A few dressed operators in place of all of T1 and T2: 4 electrons in 4 orbitals of [CH₂=N···H···NO]⁻ with H1 1.25 Å from N2 and 1.29 Å from N6

The reacting complex [CH₂=N···H···NO]⁻, with H1 1.25 Å from N2 and 1.29 Å from N6, in a straight line. We keep 4 electrons in 4 localized RHF/6-31G* orbitals, and freeze the other 28. Filled in the mean field: 1 = σ(H1–N2), 2 = π(N2–C). Empty: 3 = π*(N2–C), 4 = σ*(N2–H1–N6).

H = Σ h_pq E_pq + ½ Σ (pq|rs)(E_pq E_rs − δ_qr E_ps), where E_pq = a_p†a_q + b_p†b_q, and a and b annihilate up and down electrons. Our bounds are for this finite model, defined by these rounded integrals, with h_pq = h_qp, (pq|rs) = (qp|rs) = (rs|pq) and all others zero. All energies are in millihartree.
h11 = −1956, h22 = −1554, h33 = −1308, h44 = −732, h14 = −233, h23 = −268
(11|11) = 713, (11|22) = 436, (11|33) = 483, (11|44) = 556, (22|22) = 486, (22|33) = 502, (22|44) = 324, (33|33) = 551, (33|44) = 353, (44|44) = 639
(12|12) = 22, (13|13) = 30, (14|14) = 121, (23|23) = 149, (24|24) = 6, (34|34) = 11
(11|14) = 85, (11|23) = 137, (22|14) = 78, (22|23) = 19, (33|14) = 100, (33|23) = 42, (44|14) = −52, (44|23) = 90
(12|13) = 24, (12|24) = 9, (12|34) = 12, (13|24) = 11, (13|34) = 16, (14|23) = 45, (24|34) = 8

Can we bound the energy E of the lowest singlet to within 0.3 with a few well-chosen sums of cubic operators? The variational 2-RDM (two-electron reduced density matrix) lower bound, or bootstrap, is a semidefinite program. Its unknowns are the one- and two-body moments (expectation values), and it minimizes ⟨H⟩ under conditions that the true state meets. The moments that it finds, the minimizer, need not be those of any state. They can be taken real, and averaged over spin rotations and the changes of orbitals' signs that leave H unchanged. We start with the sum rules ⟨N⟩ = 4, ⟨E_pq N⟩ = 4⟨E_pq⟩ and ⟨S²⟩ = 0, and with ⟨O†O⟩ ≥ 0 for every O that removes two electrons (the P condition), adds two (Q) or moves one (G). The three-index conditions T1 and T2 are large, so we impose them only on a few chosen operators, such as eigenvectors of their matrices at the current minimizer. Each can give a separate inequality, or a row of a small matrix, which covers their combinations too. At each step we try further conditions, shortlist them by their results, and from that list keep the cheapest that meets the target, or else the cheapest that gains at least two thirds as much as the best.

For orbital 1, say, α1 = a1†a1, β1 = b1†b1, α1′ = 1 − α1, n1 = E11, m1 = 2 − n1, and S1 is its spin. A configuration lists the number of electrons in each orbital. The upper bound comes from a truncated configuration-interaction (CI) trial state, here CI in the configurations 2200, 2020, 0202, 1111, 0220, 1201, 0022 and 2110, at −4161.399. Its main configurations, with their weights rounded down, are 2200 95.7%, 2020 3.5%, 0202 0.36%, 1111 0.21%, 0220 0.04%. We build several such states with the help of full CI, which is affordable here, and pick one with a small error. Full CI also guides the search, by showing how much is left to gain. Numbers are computed in floating point unless they are called proved. Proved bounds are rounded outwards. Unproved energies and gains can be off by 1 in their last digit, as we round them so that they add up. Working uses the printed numbers, an expectation value given without working uses the unrounded moments, and a 0 may be a small number rounded.

Step 1. P, Q and G give −4162.914, which leaves a gap of 1.515. We show a few of the moments, rounded, in units of 10⁻⁴. We mostly pick ones that differ a lot from the trial state's, or that a test below depends on.
moment | meaning | trial state | minimizer
m1m2 | holes in σ(H1–N2) times holes in π(N2–C) | 29 | 82
m1n3 | holes in σ(H1–N2) times electrons in π*(N2–C) | 47 | 88
m2n3 | holes in π(N2–C) times electrons in π*(N2–C) | 1446 | 1506
m2n4 | holes in π(N2–C) times electrons in σ*(N2–H1–N6) | 29 | 79
n3n4 | electrons in π*(N2–C) times electrons in σ*(N2–H1–N6) | 29 | 82
E32² | a pair from π(N2–C) to π*(N2–C) | −3698 | −3764
E41² | a pair from σ(H1–N2) to σ*(N2–H1–N6) | −1227 | −1359
Against the trial state, the minimizer changes the terms of H that move no electrons by +2.46. Among the others, it saves most on moving a pair from σ(H1–N2) to σ*(N2–H1–N6) (−1.61), then a pair from π(N2–C) to π*(N2–C) (−0.98), then two electrons from σ(H1–N2) and π(N2–C) to π*(N2–C) and σ*(N2–H1–N6) (−0.72).

Erdahl's T1 condition is ⟨O†O + OO†⟩ ≥ 0 for any sum O of products of three annihilators. The three-body terms cancel. T2 is like T1, but for products of a creator followed by two annihilators.
We count one eigenvector for each spin multiplet, and mark the quartets with a star. T1's lowest eigenvalues are −18, −17, −16, −14, −12. T2's lowest eigenvalues are −29, −29, −28, −28, −27. The lowest eigenvector of T2 begins 0.35 b1†b3b2 + 0.33 b2†b3b1 + 0.32 a2†b2a1 + 0.30 a2†b3a1 + 0.30 a4†b3a3. These terms carry 51% of its weight, and on their own give ⟨O†O + OO†⟩ = 107, so the small terms are what makes it negative.

To find the numbered tests, we scan thousands of simple three-index inequalities at the minimizer, and pick a few that it breaks, favouring short ones with a large estimated gain.

(1) This tests the amplitude for moving two electrons from σ(H1–N2) and π*(N2–C) to π(N2–C) and σ*(N2–H1–N6) with the T2 operators u = a1†a2a3, v = b2†b1a3 and w = b4†a3b3, writing (u,v) for ⟨u†v + vu†⟩.
(u,u) = ⟨α1′α2α3 + α1α2′α3′⟩ = ⟨α2′ − α1′α2′ + α1′α3 − α2′α3⟩ = 380 − 17 + 19 − 380 = 2
(v,v) = ⟨β1β2′α3 + β1′β2α3′⟩ = ⟨β1′ − β1′β2′ − β1′α3 + β2′α3⟩ = 61 − 17 − 26 + 373 = 391
(w,w) = ⟨α3β3β4′ + α3′β3′β4⟩ = ⟨β4 + α3β3 − α3β4 − β3β4⟩ = 59 + 374 − 24 − 17 = 392
(u,v) = ⟨a2†b2†b1a1⟩ = 36
(u,w) = ⟨−a2†b4†b3a1⟩ = 51
(v,w) = ⟨−b1†b4†b3b2⟩ = 0
For O = 9u − v − w, (O,O) = 81(2) + 391 + 392 − 18(36) − 18(51) + 2(0) = −621, which is impossible. The trial state gives 134.

T2′ extends T2 by letting each of its two squares add its own single annihilators, on any of the same orbitals, to O. Three sets in braces give the orbitals for each of O's three factors. Eigenvectors halfway to the trial state are taken at the mean of its moments and the minimizer's. Hastings's perturbative operators are [T, a_p] for empty p and [T†, a_p] for filled p, where T = ½ Σ (pi|qj) E_pi E_qj/(ε_i + ε_j − ε_p − ε_q), over filled i, j and empty p, q, has the double excitations of first-order perturbation theory, and ε is the diagonal of the Fock matrix.
A condition's cost is its number of Lagrange multipliers: one for an equation or inequality, and r(r + 1)/2 for each spin block with r rows, which makes 424 for P, Q and G. Its gain is the rise in the bound when we add it and solve again.
To search for good orbitals for a type of condition, we estimate the gains of many choices, solve with up to three of the most promising, and list the best. Other candidates may just take the orbitals of a numbered test. In all we solve with 13 conditions, and list 12.
condition | cost | gain
lowest T1 eigenvector | 1 | 0.246
3 lowest T1 eigenvectors as separate inequalities | 3 | 0.515
3 lowest T2 eigenvectors as separate inequalities | 3 | 0.461
3 lowest T1 eigenvectors as one matrix | 6 | 0.591
3 lowest T2 eigenvectors as one matrix | 6 | 0.479
3 lowest T2 eigenvectors halfway to the trial state as one matrix | 6 | 0.527
6 lowest T2 eigenvectors as separate inequalities | 6 | 0.519
(1) with any coefficients | 6 | 0.497
6 lowest T1 eigenvectors as one matrix | 21 | 0.799
T2 on {2,3}†{4}{1,4} | 24 | 0.269
T2′ on the commutators [H, a_p] | 78 | 0.000
T2′ on the perturbative operators | 78 | 0.125
We keep the 3 lowest T1 eigenvectors as one matrix, and the gap falls to 0.924.

Step 2.
moment | meaning | trial state | minimizer
m1m2 | holes in σ(H1–N2) times holes in π(N2–C) | 29 | 60
m1n4 | holes in σ(H1–N2) times electrons in σ*(N2–H1–N6) | 175 | 205
n3n4 | electrons in π*(N2–C) times electrons in σ*(N2–H1–N6) | 29 | 63
E21² | a pair from σ(H1–N2) to π(N2–C) | 79 | 97
E41E32 | electrons from σ(H1–N2) to σ*(N2–H1–N6) and from π(N2–C) to π*(N2–C) | −801 | −900

T1's lowest eigenvalues are −13, −12, −8.9, −8.3, −6.6. T2's lowest eigenvalues are −21, −21, −19, −16, −15. The lowest eigenvector of T2 begins 0.38 a4†b3a2 − 0.35 a4†b3a3 + 0.32 a1†a3b2 − 0.30 a4†a3b2 + 0.28 a1†b2a2. These terms carry 54% of its weight, and on their own give ⟨O†O + OO†⟩ = 60.

(2) This tests the amplitude for moving a pair from σ(H1–N2) to π(N2–C) with the T1 operators u = a1b1a4 and v = a2b2a4.
(u,u) = ⟨α1β1α4 + α1′β1′α4′⟩ = ⟨α4 + α1′β1′ − α1′α4 − β1′α4⟩ = 56 + 48 − 56 − 47 = 1
(v,v) = ⟨α2β2α4 + α2′β2′α4′⟩ = ⟨α4 + α2′β2′ − α2′α4 − β2′α4⟩ = 56 + 362 − 10 − 16 = 392
(u,v) = ⟨a2†b2†b1a1⟩ = 49
For O = 11u − v, (O,O) = 121(1) + 392 − 22(49) = −565, which is impossible. The trial state gives 56.

We solve with 12 conditions, and list 10.
condition | cost | gain
3 lowest T1 eigenvectors as separate inequalities | 3 | 0.268
3 lowest T2 eigenvectors as separate inequalities | 3 | 0.345
(2) with any coefficients | 3 | 0.169
3 lowest T1 eigenvectors as one matrix | 6 | 0.271
3 lowest T1 eigenvectors halfway to the trial state as one matrix | 6 | 0.285
3 lowest T2 eigenvectors as one matrix | 6 | 0.347
6 lowest T2 eigenvectors as separate inequalities | 6 | 0.347
3 lowest T2 eigenvectors halfway to the trial state as one matrix | 6 | 0.360
3 lowest T1 eigenvectors in one matrix with those kept | 21 | 0.322
T1 on {2}{1,3}{1,2,3} | 22 | 0.314
We keep the 3 lowest T2 eigenvectors as separate inequalities, and the gap falls to 0.579.

Step 3.
moment | meaning | trial state | minimizer
m2 | holes in π(N2–C) | 735 | 752
m1n4 | holes in σ(H1–N2) times electrons in σ*(N2–H1–N6) | 175 | 197
m2n3 | holes in π(N2–C) times electrons in π*(N2–C) | 1446 | 1488
E32² | a pair from π(N2–C) to π*(N2–C) | −3698 | −3747
E41² | a pair from σ(H1–N2) to σ*(N2–H1–N6) | −1227 | −1289

T1's lowest eigenvalues are −6.6, −5.7, −5.5, −5.0, −3.4. T2's lowest eigenvalues are −11, −10, −9.6, −9.0, −8.2. The lowest eigenvector of T2 begins 0.35 a2†b4a1 − 0.32 a2†a3b2 − 0.29 b3†b4b1 − 0.29 a2†a4b1 + 0.27 a3†b3a2. These terms carry 47% of its weight, and on their own give ⟨O†O + OO†⟩ = 6.

(3) This tests the amplitude for moving two electrons from π(N2–C) and π*(N2–C) to σ(H1–N2) and σ*(N2–H1–N6) with the T1 operators u = a2a3b3 and v = a1a3b4.
(u,u) = ⟨α2α3β3 + α2′α3′β3′⟩ = ⟨α2′ − α2′α3 − α2′β3 + α3β3⟩ = 376 − 375 − 369 + 367 = −1, which is already impossible
(v,v) = ⟨α1α3β4 + α1′α3′β4′⟩ = ⟨α1′ − α1′α3 − α1′β4 + α3β4⟩ = 57 − 11 − 45 + 14 = 15
(u,v) = ⟨a1†b4†b3a2⟩ = −5
For O = 3u + v, (O,O) = 9(−1) + 15 + 6(−5) = −24, which is impossible. The trial state gives 21.2.

We solve with 12 conditions, and list 10.
condition | cost | gain
lowest T1 eigenvector | 1 | 0.057
3 lowest T1 eigenvectors as separate inequalities | 3 | 0.065
3 lowest T2 eigenvectors as separate inequalities | 3 | 0.087
(3) with any coefficients | 3 | 0.030
3 lowest T1 eigenvectors as one matrix | 6 | 0.069
3 lowest T2 eigenvectors as one matrix | 6 | 0.087
3 lowest T2 eigenvectors halfway to the trial state as one matrix | 6 | 0.094
T1 on {4}{1,3}{1,3} | 11 | 0.063
3 lowest T1 eigenvectors in one matrix with those kept | 21 | 0.098
3 lowest T2 eigenvectors in one matrix with those kept | 21 | 0.109
We keep the 3 lowest T2 eigenvectors as separate inequalities, and the gap falls to 0.492.

Step 4. The unit is now 10⁻⁵.
moment | meaning | trial state | minimizer
m2 | holes in π(N2–C) | 7348 | 7602
m1n4 | holes in σ(H1–N2) times electrons in σ*(N2–H1–N6) | 1753 | 1890
m2n3 | holes in π(N2–C) times electrons in π*(N2–C) | 14461 | 15060
E32² | a pair from π(N2–C) to π*(N2–C) | −36983 | −37786
E32n4 | an electron from π(N2–C) to π*(N2–C), times electrons in σ*(N2–H1–N6) | 75 | 232
Against the trial state, the minimizer changes the terms of H that move no electrons by +1.02. Among the others, it saves most on moving a pair from π(N2–C) to π*(N2–C) (−1.20), then a pair from σ(H1–N2) to σ*(N2–H1–N6) (−0.72).

T1's lowest eigenvalues are −36, −36, −30, −28, −17. T2's lowest eigenvalues are −64, −60, −57, −53, −51. The lowest eigenvector of T2 begins 0.55 b4†b4b1 + 0.35 a4†b4a4 − 0.29 a2†a3b1 − 0.29 b2†b3b1 + 0.28 a4†b4a1. These terms carry 67% of its weight, and on their own give ⟨O†O + OO†⟩ = 975.

(4) This tests the amplitude for moving an electron from π(N2–C) to π*(N2–C) with the T1 operators u = a1b2a4, v = b1a2a4 and w = a1a3b4.
(u,u) = ⟨α1β2α4 + α1′β2′α4′⟩ = ⟨α4 + α1′β2′ − α1′α4 − β2′α4⟩ = 513 + 104 − 507 − 85 = 25
(v,v) = ⟨β1α2α4 + β1′α2′α4′⟩ = ⟨α4 + β1′α2′ − β1′α4 − α2′α4⟩ = 513 + 104 − 438 − 46 = 133
(w,w) = ⟨α1α3β4 + α1′α3′β4′⟩ = ⟨α1′ − α1′α3 − α1′β4 + α3β4⟩ = 544 − 77 − 438 + 105 = 134
(u,v) = ⟨−a1†b2†b1a2⟩ = −64
(u,w) = ⟨−a3†b4†b2a4⟩ = −33
(v,w) = 0
For O = 5u + 2v + w, (O,O) = 25(25) + 4(133) + 134 + 20(−64) + 10(−33) + 4(0) = −319, which is impossible. The trial state gives 105. Mixing in 319/424 ≈ 75% of the trial state would repair it, so alone it can close at most that much of the gap.

condition | cost | gain
lowest T1 eigenvector | 1 | 0.039
(4) alone | 1 | 0.025
3 lowest T1 eigenvectors as separate inequalities | 3 | 0.064
3 lowest T2 eigenvectors as separate inequalities | 3 | 0.096
3 lowest T1 eigenvectors as one matrix | 6 | 0.065
3 lowest T2 eigenvectors as one matrix | 6 | 0.096
3 lowest T2 eigenvectors halfway to the trial state as one matrix | 6 | 0.098
T1 on {4}{2,3}{2,3} | 11 | 0.041
3 lowest T1 eigenvectors in one matrix with those kept | 21 | 0.070
3 lowest T2 eigenvectors in one matrix with those kept | 45 | 0.139
We keep the 3 lowest T2 eigenvectors as separate inequalities, and the gap falls to 0.396.

Step 5.
moment | meaning | trial state | minimizer
m2 | holes in π(N2–C) | 7348 | 7313
S1·S4 | spin correlation of σ(H1–N2) and σ*(N2–H1–N6) | −121 | −107
S2·S3 | spin correlation of π(N2–C) and π*(N2–C) | −119 | −88
S2·S4 | spin correlation of π(N2–C) and σ*(N2–H1–N6) | 55 | 61
E41² | a pair from σ(H1–N2) to σ*(N2–H1–N6) | −12265 | −12400

T1's lowest eigenvalues are −44, −39, −32, −29, −19. T2's lowest eigenvalues are −78, −75, −59, −56, −55. The lowest eigenvector of T2 begins 0.37 a4†b4a3 + 0.35 a4†b4a2 − 0.32 a3†a4b1 + 0.28 a2†a3b2 − 0.25 a4†a4b3. These terms carry 50% of its weight, and on their own give ⟨O†O + OO†⟩ = 95.

(5) This tests the spins and occupations of π(N2–C), π*(N2–C) and σ*(N2–H1–N6) with the T1 operators u = a2a3b4 and v = b2a3a4.
(u,u) = ⟨α2α3β4 + α2′α3′β4′⟩ = ⟨α2′ − α2′α3 − α2′β4 + α3β4⟩ = 3656 − 3644 − 93 + 114 = 33
(v,v) = ⟨β2α3α4 + β2′α3′α4′⟩ = ⟨β2′ − β2′α3 − β2′α4 + α3α4⟩ = 3656 − 3585 − 93 + 41 = 19
(u,v) = ⟨−a2†b4†b2a4⟩ = 41
For O = u − v, (O,O) = 33 + 19 − 2(41) = −30, which is impossible. The trial state gives 7.4.

condition | cost | gain
3 lowest T1 eigenvectors as separate inequalities | 3 | 0.036
3 lowest T2 eigenvectors as separate inequalities | 3 | 0.037
T1 on {2}{3}{4} | 4 | 0.016
3 lowest T1 eigenvectors as one matrix | 6 | 0.039
3 lowest T1 eigenvectors halfway to the trial state as one matrix | 6 | 0.039
3 lowest T2 eigenvectors as one matrix | 6 | 0.037
3 lowest T2 eigenvectors halfway to the trial state as one matrix | 6 | 0.040
3 lowest T1 eigenvectors in one matrix with those kept | 21 | 0.043
3 lowest T2 eigenvectors in one matrix with those kept | 78 | 0.077
We keep the 3 lowest T2 eigenvectors in one matrix with those kept, and the gap falls to 0.319.

Step 6.
moment | meaning | trial state | minimizer
n4 | electrons in σ*(N2–H1–N6) | 995 | 1036
S2·S3 | spin correlation of π(N2–C) and π*(N2–C) | −119 | −132
S3·S4 | spin correlation of π*(N2–C) and σ*(N2–H1–N6) | −112 | −125
E21E43 | electrons from σ(H1–N2) to π(N2–C) and from π*(N2–C) to σ*(N2–H1–N6) | −2011 | −2123
E41E32 | electrons from σ(H1–N2) to σ*(N2–H1–N6) and from π(N2–C) to π*(N2–C) | −8006 | −8286

T1's lowest eigenvalues are −14, −11, −8.7, −7.1, −5.1. T2's lowest eigenvalues are −20, −18, −17, −16, −16. The lowest eigenvector of T2 begins 0.58 a1†a3b1 + 0.44 a3†b3a3 + 0.34 a1†a2b1 − 0.31 a1†b3a1 + 0.27 b1†b3b1. These terms carry 81% of its weight, and on their own give ⟨O†O + OO†⟩ = 745.

(6) This tests the amplitude for moving two electrons from σ(H1–N2) and π*(N2–C) to π(N2–C) and σ*(N2–H1–N6) with the T2 operators u = b3†a2a3, v = b3†a1a4 and w = b4†a1a3.
(u,u) = ⟨α2α3β3′ + α2′α3′β3⟩ = ⟨α3 − α2′α3 + α2′β3 − α3β3⟩ = 3732 − 3674 + 3586 − 3605 = 39
(v,v) = ⟨α1β3′α4 + α1′β3α4′⟩ = ⟨α4 + α1′β3 − α1′α4 − β3α4⟩ = 518 + 135 − 497 − 117 = 39
(w,w) = ⟨α1α3β4′ + α1′α3′β4⟩ = ⟨α3 − α1′α3 + α1′β4 − α3β4⟩ = 3732 − 91 + 409 − 117 = 3933
(u,v) = ⟨a1†a4†a3a2⟩ = −35
(u,w) = ⟨−a2†b4†b3a1⟩ = 369
(v,w) = ⟨−a4†b4†b3a3⟩ = −156
For O = 14u + 7v − w, (O,O) = 196(39) + 49(39) + 3933 + 196(−35) − 28(369) − 14(−156) = −1520, which is impossible. The trial state gives 31.

We solve with 11 conditions, and list 10.
condition | cost | gain
lowest T1 eigenvector | 1 | 0.015
lowest T2 eigenvector | 1 | 0.024
(6) alone | 1 | 0.019
3 lowest T1 eigenvectors as separate inequalities | 3 | 0.038
3 lowest T2 eigenvectors as separate inequalities | 3 | 0.042
3 lowest T1 eigenvectors as one matrix | 6 | 0.039
3 lowest T2 eigenvectors as one matrix | 6 | 0.045
T1 on {1}{3}{2,3} | 7 | 0.015
3 lowest T1 eigenvectors in one matrix with those kept | 21 | 0.042
3 lowest T2 eigenvectors in one matrix with those kept | 120 | 0.056
We keep the lowest T2 eigenvector, and the gap falls to 0.295.

These six additions cost 94, and meet the target. Leaving out each addition in turn would lose 0.006, 0.000, 0.000, 0.000, 0.101 and 0.024. So step 2's addition, the costliest that the target can spare, could now be dropped, which would save 3 and leave a gap of 0.295. For comparison, P, Q and G would leave 0.263 with all of T1 at a cost of 220, or 0.175 with all of T2′ at a cost of 2928.

For the conditions that we kept, the Lagrange multipliers write H as a constant plus terms with nonnegative expectation values (a sum-of-squares certificate, too long to print). Rounding them and the trial state, checking in exact arithmetic and rounding the result outwards proves −4161.694 ≤ E ≤ −4161.398.
Evaluating the certificate in the trial state shows where the remaining gap is, rounded so as to add up: 0.063 in P, 0.072 in Q, 0.073 in G, 0.011 in step 1's addition, 0.072 in step 5's addition and 0.004 in step 6's addition. The other conditions have under 0.001 each. Full CI gives −4161.574, so 0.175 of the gap is the trial state's own error.